Bound states of a network with one attractive vertex and two leads

The wires are AC, BD, EF of length 1; AB, AI, CD, DE, EH, FG, GI, HI of length 2. Half-infinite leads start at F and G. A continuous ψ has the energy ∫ψ′² + Σαψ(vertex)², with α = −1 at H; α = 0 at A, D, E, F, G and I; α = 1 at B; α = 3 at C. Count the levels λ = −κ² below the continuum, and bound them.

Bounds on λ and κ are rounded outwards (lower ones down, upper ones up), and for the supersolution κ coth κℓ is rounded down and κ/sinh κℓ up. Percentages and factors come from the printed bounds, and are rounded up.

For given vertex values, named after the vertices, the least energy is approached with ψ linear on the wires and nearly constant on the leads:

2A² + 5B²/2 + 9C²/2 + 2D² + 2E² + 3F²/2 + G² + 3I²/2 − AB − 2AC − AI − 2BD − CD − DE − 2EF − EH − FG − GI − HI
= (5/2)(B − A/5 − 2D/5)² + (9/2)(C − 2A/9 − D/9)² + (151/90)(A − 28D/151 − 45I/151)² + (449/302)(D − 151E/449 − 28I/449)² + (3/2)(F − 2E/3 − G/3)² + (5/6)(G − 2E/5 − 3I/5)² + (4633/4490)(E − 2245H/4633 − 1038I/4633)² − (2245/9266)(H + 5671I/2245)² + (5701/2245)I².

With one negative square, there is exactly one negative level.

Cutting every wire at its midpoint lowers all levels, and forcing ψ = 0 at a vertex's neighbours raises the lowest. Either way, each attractive vertex is left at the centre of a star, whose κ solves one equation.

vertex | cut star | pinned star
H | κ[2 tanh(κ)] = 1, κ ≤ 0.772 | unbound: Σ1/ℓ = 1 ≥ 1

So λ₁ ≥ −0.596. No pinned star binds, though the network does.

For given vertex values, the least energy plus κ²∫ψ² is a quadratic form. Its matrix Q has the diagonal α + κ×(leads) + Σκ coth κℓ and the off-diagonals −κ/sinh κℓ. At κ = 0.45, (κ coth κℓ, κ/sinh κℓ) is (1.066, 0.968) for ℓ = 1; (0.628, 0.439) for ℓ = 2. Rounded down and applied to (5, 3, 2, 5, 14, 8, 6, 50, 15), Q gives

A: 2.322×5 − 0.439×(3 + 15) − 0.968×2 = 1.772
B: 2.694×3 − 0.439×5 − 0.968×5 = 1.047
C: 4.694×2 − 0.968×5 − 0.439×5 = 2.353
D: 2.322×5 − 0.968×3 − 0.439×(2 + 14) = 1.682
E: 2.322×14 − 0.439×(5 + 50) − 0.968×8 = 0.619
F: 2.144×8 − 0.968×14 − 0.439×6 = 0.966
G: 1.706×6 − 0.439×(8 + 15) = 0.139
H: 0.256×50 − 0.439×(14 + 15) = 0.069
I: 1.884×15 − 0.439×(5 + 6 + 50) = 1.481

Such a positive vector with no negative row (a supersolution) makes Q positive semidefinite, so λ₁ ≥ −0.2025. In general Q has one negative pivot for each level below −κ². Take the pivots from A to I.

At κ = 0.437 they are 2.31, 2.60, 4.26, 1.88, 2.20, 1.69, 1.56, 0.130, 0.020, and at 0.436 the negative one is I's −0.0014, so −0.19097 ≤ λ₁ ≤ −0.19009.

Against that upper bound, κ² of the deepest cut star overstates the binding energy by at most a factor of 3.2, and the supersolution, with κ set just above the numerical ground state's, overstates it by at most 6.6%.

With R the inverse of the zero-energy form's matrix, changing one α by −1/Rᵥᵥ makes that form singular, and a level passes through zero.

vertex | α | Rᵥᵥ | the count becomes
A | 0 | 0.6432 | 2 for α < about −1.55
B | 1 | 0.5538 | 2 for α < about −0.806
C | 3 | 0.2675 | 2 for α < about −0.738
D | 0 | 0.7022 | 2 for α < about −1.42
E | 0 | 0.3938 | 2 for α < about −2.54
F | 0 | 0.9418 | 2 for α < about −1.06
G | 0 | 1.2158 | 2 for α < about −0.823
H | −1 | −1.615 | 0 for α ≥ about −0.381
I | 0 | 0.3938 | 2 for α < about −2.54